Li₆He¹⁹⁺ as a centred octahedron: a lower bound from the local energy, built term by term

An electron moves around these fixed nuclei, with positions (x, y, z) in bohr:
  1: charge 2 at (0, 0, 0)
  2: charge 3 at (1.2, 0, 0)
  3: charge 3 at (0, 1.2, 0)
  4: charge 3 at (−1.2, 0, 0)
  5: charge 3 at (0, −1.2, 0)
  6: charge 3 at (0, 0, 1.2)
  7: charge 3 at (0, 0, −1.2)
E is the ground-state energy. In atomic units, without the constant repulsion between the nuclei, H = −∇²/2 + V, where V is the sum over the nuclei of −(charge)/(distance from the nucleus). Write Δ for ∇².
A variational calculation with many Gaussians gives E ≈ −17.050 (computed). The task is to prove a lower bound without a basis set.

Terms that are alike share a coefficient, and are written as sums:
  Σ is over all the nuclei
  Σ_A is over nucleus 1
  Σ_B is over nuclei 2, 3, 4, 5, 6 and 7
  Σ_K is over the pairs (1, 2), (1, 3), (1, 4), (1, 5), (1, 6) and (1, 7), 1.2 apart
  Σ_L is over the pairs (2, 3), (2, 5), (2, 6), (2, 7), (3, 4), (3, 6), (3, 7), (4, 5), (4, 6), (4, 7), (5, 6) and (5, 7), 1.7 apart
  Σ_T is over the triples (1, 2, 3), (1, 2, 5), (1, 2, 6), (1, 2, 7), (1, 3, 4), (1, 3, 6), (1, 3, 7), (1, 4, 5), (1, 4, 6), (1, 4, 7), (1, 5, 6) and (1, 5, 7)
  Σ_U is over the triples (2, 3, 6), (2, 3, 7), (2, 5, 6), (2, 5, 7), (3, 4, 6), (3, 4, 7), (4, 5, 6) and (4, 5, 7)
Inside a sum, a, b and d are the electron's distances from the first, second and third nucleus. So |∇a| = 1 and Δa = 2/a, and c = ∇a·∇b is the cosine of the angle between the directions to the two nuclei. Also r² = x² + y² + z².

The local energy of φ = exp(−S) is
  W = Hφ/φ = V + ΔS/2 − |∇S|²/2.
For any state ψ, integration by parts gives ⟨ψ|H − W|ψ⟩ = ∫|∇ψ − ψ∇φ/φ|²/2 ≥ 0, so E ≥ inf W (Barta's inequality). Here S must be finite inside the region. It may have cusps, but no kink across a surface, which would add a delta function to W. W is concave in the coefficients of S, so optimizing them is a convex problem with one constraint for each configuration, and only a few constraints are active. Adding a multiple of f to S changes W at the rate Δf/2 − ∇S·∇f. It can raise the best bound by at most its coefficient times the sum of these rates, weighted by the active constraints' Lagrange multipliers. Limits are for ε → 0⁺. Where W diverges, the constraint is that its leading coefficient is not negative, and the rates are those of that coefficient. The rates use the printed coefficients. Multipliers and optimized values are only computed. The multipliers add up to 1, apart from those where W diverges, and negligible ones are left out. “Proved” means that W ≥ the bound was verified for all configurations by interval arithmetic on boxes, with 1/r as a coordinate far away, and with each pole bounded through its coefficient. Proved bounds are rounded down, and the gaps and their percentages come from the bounds and E as printed.

Start with S = α Σ_A(a) + β Σ_B(a), a product of orbitals on all the nuclei. W's poles at the nuclei must not be negative, so α ≥ 2 and β ≥ 3. But far away all the ∇a are parallel, so |∇S|² tends to at least 400, and the best bound is only −200. S needs each cusp only near its own nucleus.

Each new term comes from a scan of simple ones, with additive constants sized from the variational calculation. Every candidate in turn is added, with all the coefficients roughly optimized, and one is picked by how close its bound comes to the computed E, with a penalty for a long formula. The other candidates shown are sampled afterwards, favouring those that gain, but leaving out any that beat it or nearly tie. Pairs of the candidates shown are tried too, though some may be skipped. A pair is kept only if it looks clearly better than those tried that include the term picked and have no tiny coefficient. The search also tries dropping a term that it added earlier, or changing any additive constant in it. These tries are reported only when they are adopted.

Round 1. About 150 candidates are tried for a term γf, including these:
  f = ln(5 Σ_A(exp(−1.5a)) + Σ_B(exp(−1.5a))).
  f = ln(1 + r²), Δf = 6/(1 + r²) − 4r²/(1 + r²)².
  f = Σ_T(ln(a² + b² + d²)).
  f = Σ_K(ab/(a + b)), Δf = Σ_K(2a/(b(a + b)) + 2b/(a(a + b)) + 2c/(a + b) − 2a(2 + c)/(a + b)² − 2b(2 + c)/(a + b)² + 4ab(1 + c)/(a + b)³).
With all the coefficients optimized again:
  f | best γ | bound
  ln(5 Σ_A(exp(−1.5a)) + Σ_B(exp(−1.5a))) | −4.3 | −17.37
  ln(1 + r²) | no gain (meaning under about 1% of what is left to gain)
  Σ_T(ln(a² + b² + d²)) | no gain
  Σ_K(ab/(a + b)) | 2.4 | −21.00
Keep ln(5 Σ_A(exp(−1.5a)) + Σ_B(exp(−1.5a))), so that S = α Σ_A(a) + β Σ_B(a) + γ ln(5 Σ_A(exp(−1.5a)) + Σ_B(exp(−1.5a))).
With γ = −4.3, β = 0.28 and α = −3.25, E ≥ −17.38 is proved, which leaves a gap of 0.33 to the computed E.
At the optimum, the active constraints are:
  (1) (0.23, 0.23, 0.23), 0.40 from nucleus 1: multiplier 0.76
  (2) (0.1, 1.5, 0.1), 0.33 from nucleus 3: multiplier 0.17
  (3) (1.04, 0, 0), 0.16 from nucleus 2: multiplier 0.07

Round 2. About 120 candidates are tried for a term δf, including these:
  f = Σ_B(1/(0.3 + a²)), Δf = Σ_B(8a²/(0.3 + a²)³ − 6/(0.3 + a²)²).
  f = Σ_A(√(0.1 + a²)), Δf = Σ_A(3/√(0.1 + a²) − a²/((0.1 + a²)√(0.1 + a²))).
  f = Σ_A(√(0.3 + a²)), Δf = Σ_A(3/√(0.3 + a²) − a²/((0.3 + a²)√(0.3 + a²))).
  f = ln(Σ(exp(−4a))), for which, with m for the sum, ∇m = Σ((−4 exp(−4a))∇a), Δm = Σ((16 − 8/a) exp(−4a)) and Δf = Δm/m − |∇m|²/m².
  f = Σ_L(ln(1 + (a − b)²)), Δf = Σ_L(4(a − b)/(a(1 + (a − b)²)) − 4(a − b)/(b(1 + (a − b)²)) + 4(1 − c)/(1 + (a − b)²) + 8(a − b)²(c − 1)/(1 + (a − b)²)²).
  f = ln(5 Σ_A(exp(−3a)) + Σ_B(exp(−3a))).
  f = Σ_L(1/(a + b)), Δf = Σ_L(−2/(a(a + b)²) − 2/(b(a + b)²) + 4(1 + c)/(a + b)³).
The rates are left out, because not all their weighted sums are reliable.
With all the coefficients optimized again:
  f | best δ | bound
  Σ_B(1/(0.3 + a²)) | no gain
  Σ_A(√(0.1 + a²)) | 0.24 | −17.34
  Σ_A(√(0.3 + a²)) | 0.47 | −17.30
  ln(Σ(exp(−4a))) | no gain
  Σ_L(ln(1 + (a − b)²)) | 0.020 | −17.31
  ln(5 Σ_A(exp(−3a)) + Σ_B(exp(−3a))) | −0.24 | −17.24
  Σ_L(1/(a + b)) | no gain
Keep ln(5 Σ_A(exp(−3a)) + Σ_B(exp(−3a))), so that S = α Σ_A(a) + β Σ_B(a) + γ ln(5 Σ_A(exp(−1.5a)) + Σ_B(exp(−1.5a))) + δ ln(5 Σ_A(exp(−3a)) + Σ_B(exp(−3a))).
With δ = −0.24, γ = −3.3, β = 0.335 and α = −2.827, E ≥ −17.241 is proved, which leaves a gap of 0.19.
At the optimum, the active constraints are:
  (1) (0.26, 0.26, 0.27), 0.46 from nucleus 1: multiplier 0.51
  (2) (0.85, 0, 0), 0.35 from nucleus 2: multiplier 0.33
  (3) (0, 1.53, 0), 0.33 from nucleus 3: multiplier 0.16
  (4) (ε, 0, 0), on nucleus 1: εW → α − 1.25γ − 2.9δ − 2 (to three digits), multiplier 0.19

Round 3. About 120 candidates are tried for a term ηf, including these:
  f = ln(Σ(exp(−3a))), for which, with m for the sum, ∇m = Σ((−3 exp(−3a))∇a), Δm = Σ((9 − 6/a) exp(−3a)) and Δf = Δm/m − |∇m|²/m².
  f = Σ_T(ln(a² + b² + d²)).
  f = Σ_B(ln(0.3 + a²)), Δf = Σ_B(6/(0.3 + a²) − 4a²/(0.3 + a²)²).
  f = Σ_L((a − b)⁴), Δf = Σ_L(8(a − b)³/a − 8(a − b)³/b + 24(1 − c)(a − b)²).
With all the coefficients optimized again:
  f | rates at (1), (2), (3), (4) | weighted sum | best η | bound
  ln(Σ(exp(−3a))) | 1.5, −4.0, 4.5, −2.6 | −0.33 | no gain
  Σ_T(ln(a² + b² + d²)) | 8.7, 13, −44, 0 | 1.7 | 0.021 | −17.217
  Σ_B(ln(0.3 + a²)) | 1.5, 7.5, −16, 0 | 0.68 | 0.066 | −17.211
  Σ_L((a − b)⁴) | 8.6, 44, −82, 0 | 5.8 | 0.0011 | −17.235
Keep Σ_B(ln(0.3 + a²)), so that S = α Σ_A(a) + β Σ_B(a) + γ ln(5 Σ_A(exp(−1.5a)) + Σ_B(exp(−1.5a))) + δ ln(5 Σ_A(exp(−3a)) + Σ_B(exp(−3a))) + η Σ_B(ln(0.3 + a²)).
With η = 0.07, δ = −0.3, γ = −2.9, β = 0.269 and α = −2.5, E ≥ −17.218 is proved, which leaves a gap of 0.17.
At the optimum, the active constraints are:
  (1) (0.32, 0.32, 0.32), 0.55 from nucleus 1: multiplier 0.82
  (2) (0, 0.7, 0), 0.50 from nucleus 3: multiplier 0.09
  (3) (0, 0, 1.46), 0.26 from nucleus 6: multiplier 0.08
  (4) (0, 0, 1.09), 0.11 from nucleus 6: multiplier 0.01
  (5) (ε, 0, 0), on nucleus 1: εW → α − 1.25γ − 2.9δ − 2 (to three digits), multiplier 0.46

Round 4. About 110 candidates are tried for a term ζf, including these:
  f = Σ_K((a − b)⁴), Δf = Σ_K(8(a − b)³/a − 8(a − b)³/b + 24(1 − c)(a − b)²).
  f = Σ_L(ln(a² + b²)), Δf = Σ_L(12/(a² + b²) − 4a²/(a² + b²)² − 4b²/(a² + b²)² − 8abc/(a² + b²)²).
  f = ln(0.2 Σ_A(exp(−6a)) + Σ_B(exp(−6a))).
  f = Σ_K(ln(1 + (a − b)²)), Δf = Σ_K(4(a − b)/(a(1 + (a − b)²)) − 4(a − b)/(b(1 + (a − b)²)) + 4(1 − c)/(1 + (a − b)²) + 8(a − b)²(c − 1)/(1 + (a − b)²)²).
  f = Σ_U(abd/(a + b + d)³).
  f = Σ_L((a − b)⁴).
  f = Σ_U(ln(a + b + d)).
With all the coefficients optimized again:
  f | rates at (1), (2), (3), (4), (5) | weighted sum | best ζ | bound
  Σ_K((a − b)⁴) | 8.0, 5.0, −21, 1.2, −41 | −14 | −0.0062 | −17.161
  Σ_L(ln(a² + b²)) | 3.2, 6.5, −37, 22, 0 | 0.47 | 0.071 | −17.184
  ln(0.2 Σ_A(exp(−6a)) + Σ_B(exp(−6a))) | 12, −13, 2.8, −47, −5.9 | 5.7 | 0.012 | −17.170
  Σ_K(ln(1 + (a − b)²)) | 5.3, 1.9, 0.043, −7.3, −5.9 | 1.7 | 0.073 | −17.119
  Σ_U(abd/(a + b + d)³) | −0.074, 0.17, −0.20, 1.8, 0 | −0.043 | −0.26 | −17.207
  Σ_L((a − b)⁴) | 8.71, 29.3, −135, −160, 0 | −2.6 | −0.0015 | −17.209
  Σ_U(ln(a + b + d)) | 0.593, 3.26, −13.2, 15.5, 0 | −0.12 | no gain
Keep Σ_K(ln(1 + (a − b)²)), so that S = α Σ_A(a) + β Σ_B(a) + γ ln(5 Σ_A(exp(−1.5a)) + Σ_B(exp(−1.5a))) + δ ln(5 Σ_A(exp(−3a)) + Σ_B(exp(−3a))) + η Σ_B(ln(0.3 + a²)) + ζ Σ_K(ln(1 + (a − b)²)).
With ζ = 0.073, η = 0.17, δ = −0.35, γ = −3.03, β = 0.095 and α = −2.376, E ≥ −17.121 is proved, which leaves a gap of 0.071.
At the optimum, the active constraints are:
  (1) (0.22, 0.22, 0.22), 0.38 from nucleus 1: multiplier 0.44
  (2) (0.8, 0, 0), 0.40 from nucleus 2: multiplier 0.23
  (3) (0.53, 0.53, 0.53), 0.92 from nucleus 1: multiplier 0.19
  (4) (1.5, 0.2, 0.2), 0.41 from nucleus 2: multiplier 0.12
  (5) (1.12, 0, 0), 0.080 from nucleus 2: multiplier 0.02
  (6) (ε, 0, 0), on nucleus 1: εW → α − 1.25γ − 2.9δ − 5.9ζ − 2 (to three digits), multiplier 0.22

Round 5. About 90 candidates are tried for a term κf, including these:
  f = ln(0.7 Σ_A(exp(−4a)) + Σ_B(exp(−4a))).
  f = Σ_K(ln(a² + b²)), Δf = Σ_K(12/(a² + b²) − 4a²/(a² + b²)² − 4b²/(a² + b²)² − 8abc/(a² + b²)²).
  f = ln(0.03 Σ_A(exp(−4a)) + Σ_B(exp(−4a))).
  f = Σ_K(ln(a + b)), Δf = Σ_K(2/(a(a + b)) + 2/(b(a + b)) − 2(1 + c)/(a + b)²).
  f = Σ_K((a − b)⁴).
Two more from the sample are left out, because their weighted sums of rates are unreliable.
With all the coefficients optimized again:
  f | rates at (1), (2), (3), (4), (5), (6) | weighted sum | best κ | bound
  ln(0.7 Σ_A(exp(−4a)) + Σ_B(exp(−4a))) | 1.2, −6.4, 7.0, 7.0, −43, −3.7 | −0.45 | −0.051 | −17.105
  Σ_K(ln(a² + b²)) | 6.78, 7.83, −11.3, −22.0, 17.2, 0 | 0.34 | 0.0061 | −17.118
  ln(0.03 Σ_A(exp(−4a)) + Σ_B(exp(−4a))) | 3.37, −10.2, 6.23, 6.89, −43.6, −1.51 | −0.057 | no gain
  Σ_K(ln(a + b)) | 1.7, 3.6, −7.0, −12, 17, 5.0 | 0.25 | 0.065 | −17.108
  Σ_K((a − b)⁴) | 13, 5.6, 3.2, −5.3, −14, −41 | −2.3 | −0.00077 | −17.118
Keep ln(0.7 Σ_A(exp(−4a)) + Σ_B(exp(−4a))), so that S = α Σ_A(a) + β Σ_B(a) + γ ln(5 Σ_A(exp(−1.5a)) + Σ_B(exp(−1.5a))) + δ ln(5 Σ_A(exp(−3a)) + Σ_B(exp(−3a))) + η Σ_B(ln(0.3 + a²)) + ζ Σ_K(ln(1 + (a − b)²)) + κ ln(0.7 Σ_A(exp(−4a)) + Σ_B(exp(−4a))).
With κ = −0.05, ζ = 0.12, η = 0.084, δ = −0.355, γ = −2.742, β = 0.1354 and α = −1.94, E ≥ −17.109 is proved, which leaves a gap of 0.059.
At the optimum, the active constraints are:
  (1) (0.21, 0.21, 0.21), 0.36 from nucleus 1: multiplier 0.48
  (2) (0.58, 0.58, 0.58), 1.0 from nuclei 1, 2, 3 and 6: multiplier 0.22
  (3) (0.76, 0, 0), 0.44 from nucleus 2: multiplier 0.21
  (4) (1.46, 0.1, 0.09), 0.29 from nucleus 2: multiplier 0.07
  (5) (0, 0, 1.11), 0.090 from nucleus 6: multiplier 0.02
  (6) (ε, 0, 0), on nucleus 1: εW → α − 1.25γ − 2.9δ − 5.9ζ − 3.74κ − 2 (to three digits), multiplier 0.17

Round 6. About 80 candidates are tried for a term νf, including these:
  f = Σ_B(ln(0.1 + a²)), Δf = Σ_B(6/(0.1 + a²) − 4a²/(0.1 + a²)²).
  f = Σ_L(ln(0.3 + (a − b)²)), Δf = Σ_L(4(a − b)/(a(0.3 + (a − b)²)) − 4(a − b)/(b(0.3 + (a − b)²)) + 4(1 − c)/(0.3 + (a − b)²) + 8(a − b)²(c − 1)/(0.3 + (a − b)²)²).
  f = Σ_T(ln(a + b + d)).
  f = Σ_T(1/(a + b + d)).
  f = Σ_T(abd/(a + b + d)³).
  f = Σ_K(1/(a² + b²)), Δf = Σ_K(−12/(a² + b²)² + 8a²/(a² + b²)³ + 8b²/(a² + b²)³ + 16abc/(a² + b²)³).
With all the coefficients optimized again:
  f | rates at (1), (2), (3), (4), (5), (6) | weighted sum | best ν | bound
  Σ_B(ln(0.1 + a²)) | 2.04, −7.89, 7.34, −16.8, 31.4, 0 | 0.24 | no gain
  Σ_L(ln(0.3 + (a − b)²)) | 22, 13, −7.9, −8.3, −26, 0 | 11 | 0.0024 | −17.094
  Σ_T(ln(a + b + d)) | 4.69, −12.5, 5.41, −22.7, 26.9, 5.00 | 0.44 | 0.024 | −17.103
  Σ_T(1/(a + b + d)) | −1.1, 3.7, −1.5, 5.4, −8.0, −2.1 | −0.17 | −0.054 | −17.103
  Σ_T(abd/(a + b + d)³) | −0.437, −0.239, −0.00332, −0.325, 2.61, 1.25 | −0.021 | no gain
  Σ_K(1/(a² + b²)) | −2.4, 6.6, −6.7, 6.2, −5.2, 0 | −0.78 | −0.0045 | −17.104
Keep Σ_L(ln(0.3 + (a − b)²)), so that S = α Σ_A(a) + β Σ_B(a) + γ ln(5 Σ_A(exp(−1.5a)) + Σ_B(exp(−1.5a))) + δ ln(5 Σ_A(exp(−3a)) + Σ_B(exp(−3a))) + η Σ_B(ln(0.3 + a²)) + ζ Σ_K(ln(1 + (a − b)²)) + κ ln(0.7 Σ_A(exp(−4a)) + Σ_B(exp(−4a))) + ν Σ_L(ln(0.3 + (a − b)²)).
With ν = 0.002, κ = −0.04, ζ = 0.118, η = 0.11, δ = −0.333, γ = −2.952, β = 0.1073 and α = −2.114, E ≥ −17.096 is proved, which leaves a gap of 0.046.

In all, S = −2.114 Σ_A(a) + 0.1073 Σ_B(a) − 2.952 ln(5 Σ_A(exp(−1.5a)) + Σ_B(exp(−1.5a))) − 0.333 ln(5 Σ_A(exp(−3a)) + Σ_B(exp(−3a))) + 0.11 Σ_B(ln(0.3 + a²)) + 0.118 Σ_K(ln(1 + (a − b)²)) − 0.04 ln(0.7 Σ_A(exp(−4a)) + Σ_B(exp(−4a))) + 0.002 Σ_L(ln(0.3 + (a − b)²))
gives E ≥ −17.096. The gap is 0.27% of the binding energy, −E.